A pentagon in the magnetic field B = 2.5

The vertices are (0, 0), (1, 0), (8, 2), (7, 3) and (3, 3). Bound the lowest eigenvalue λ₁ of the continuum (−i∇ − A)², with curl A = B and hard walls.

Bounds, including that on |A|, are rounded outwards (lower ones down, upper ones up). Percentages come from the printed bounds.

The flux is 2.5×12/2π = 4.77 quanta. Take A = B(0.1x − 0.8y + 1, 0.2x − 0.1y − 0.4).

corner | A/B | squared
(0, 0) | (1, −0.4) | 1.16
(1, 0) | (1.1, −0.2) | 1.25
(8, 2) | (0.2, 1) | 1.04
(7, 3) | (−0.7, 0.7) | 0.98
(3, 3) | (−1.1, −0.1) | 1.22

So |A| ≤ 1.12B, and by the triangle inequality no √λₙ moves faster than 1.12 per unit of B. If the bound so carried for level n exceeds Ritz value n − 1, Lehmann–Goerisch restores tight lower bounds below n. Each step thus spends at least one level. At B = 0, where Lehmann–Goerisch starts the chain from Liu's bound on a higher level, 2.8067 ≤ λ₁ ≤ 2.8068. Each row carries one bound to the next field, checks it against the Ritz value below it, and encloses λ₁ there.

at the old B | new B | carried bound | Ritz | λ₁
λ₃₁ ≥ 40.98 | 0.02 | (√40.98 − 0.0224)² ≥ 40.69 | λ₃₀ ≤ 40.07 | 2.806 to 2.807
λ₂₆ ≥ 35.29 | 0.04 | (√35.29 − 0.0224)² ≥ 35.02 | λ₂₅ ≤ 34.53 | 2.806 to 2.807
λ₂₄ ≥ 32.55 | 0.06 | (√32.55 − 0.0224)² ≥ 32.29 | λ₂₃ ≤ 31.54 | 2.807 to 2.808
λ₂₂ ≥ 30.33 | 0.1 | (√30.33 − 0.0448)² ≥ 29.83 | λ₂₁ ≤ 29.39 | 2.807 to 2.808
λ₂₁ ≥ 29.17 | 0.16 | (√29.17 − 0.0672)² ≥ 28.44 | λ₂₀ ≤ 27.80 | 2.809 to 2.810
λ₂₀ ≥ 27.59 | 0.18 | (√27.59 − 0.0224)² ≥ 27.35 | λ₁₉ ≤ 26.66 | 2.810 to 2.811
λ₁₉ ≥ 26.37 | 0.24 | (√26.37 − 0.0672)² ≥ 25.68 | λ₁₈ ≤ 25.44 | 2.813 to 2.814
λ₁₈ ≥ 25.27 | 0.28 | (√25.27 − 0.0448)² ≥ 24.82 | λ₁₇ ≤ 24.41 | 2.815 to 2.816
λ₁₇ ≥ 24.26 | 0.36 | (√24.26 − 0.0896)² ≥ 23.38 | λ₁₆ ≤ 23.01 | 2.821 to 2.822
λ₁₆ ≥ 22.79 | 0.48 | (√22.79 − 0.1344)² ≥ 21.52 | λ₁₅ ≤ 21.36 | 2.832 to 2.833
λ₁₅ ≥ 21.22 | 0.52 | (√21.22 − 0.0448)² ≥ 20.80 | λ₁₄ ≤ 20.63 | 2.837 to 2.838
λ₁₄ ≥ 20.51 | 0.56 | (√20.51 − 0.0448)² ≥ 20.10 | λ₁₃ ≤ 19.73 | 2.841 to 2.842
λ₁₃ ≥ 19.63 | 0.68 | (√19.63 − 0.1344)² ≥ 18.45 | λ₁₂ ≤ 18.24 | 2.858 to 2.859
λ₁₂ ≥ 18.17 | 0.82 | (√18.17 − 0.1568)² ≥ 16.85 | λ₁₁ ≤ 16.70 | 2.882 to 2.883
λ₁₁ ≥ 16.60 | 0.9 | (√16.60 − 0.0896)² ≥ 15.87 | λ₁₀ ≤ 15.73 | 2.897 to 2.898
λ₁₀ ≥ 15.68 | 1.1 | (√15.68 − 0.224)² ≥ 13.95 | λ₉ ≤ 13.87 | 2.941 to 2.942
λ₉ ≥ 13.79 | 1.16 | (√13.79 − 0.0672)² ≥ 13.29 | λ₈ ≤ 13.13 | 2.956 to 2.958
λ₈ ≥ 13.11 | 1.38 | (√13.11 − 0.2464)² ≥ 11.38 | λ₇ ≤ 11.25 | 3.018 to 3.019
λ₇ ≥ 11.22 | 1.48 | (√11.22 − 0.112)² ≥ 10.48 | λ₆ ≤ 10.39 | 3.050 to 3.051
λ₆ ≥ 10.35 | 1.66 | (√10.35 − 0.2016)² ≥ 9.093 | λ₅ ≤ 8.994 | 3.111 to 3.112
λ₅ ≥ 8.972 | 1.92 | (√8.972 − 0.2912)² ≥ 7.312 | λ₄ ≤ 7.199 | 3.212 to 3.213
λ₄ ≥ 7.189 | 2.16 | (√7.189 − 0.2688)² ≥ 5.819 | λ₃ ≤ 5.738 | 3.317 to 3.318
λ₃ ≥ 5.733 | 2.38 | (√5.733 − 0.2464)² ≥ 4.613 | λ₂ ≤ 4.529 | 3.422 to 3.423
λ₂ ≥ 4.527 | 2.5 | (√4.527 − 0.1344)² ≥ 3.973 | λ₁ ≤ 3.485 | 3.48407 to 3.48433

After 24 steps with 691 quintic functions (8.6 s), 3.48407 ≤ λ₁ ≤ 3.48433, a width of 0.038% of the magnetic shift, which is about 3.48433 − 2.8067 = 0.67763. The Landau bound λ₁ ≥ B reaches 72% of λ₁, and the diamagnetic bound, which is the field-free 2.8067, reaches 81%. Uncertified, the field-free state has the position covariance C ≈ [0.623, 0.123; 0.123, 0.176], so its shift B² det C/tr C ≈ 0.739 in the best linear gauge is 1.09 times the true one.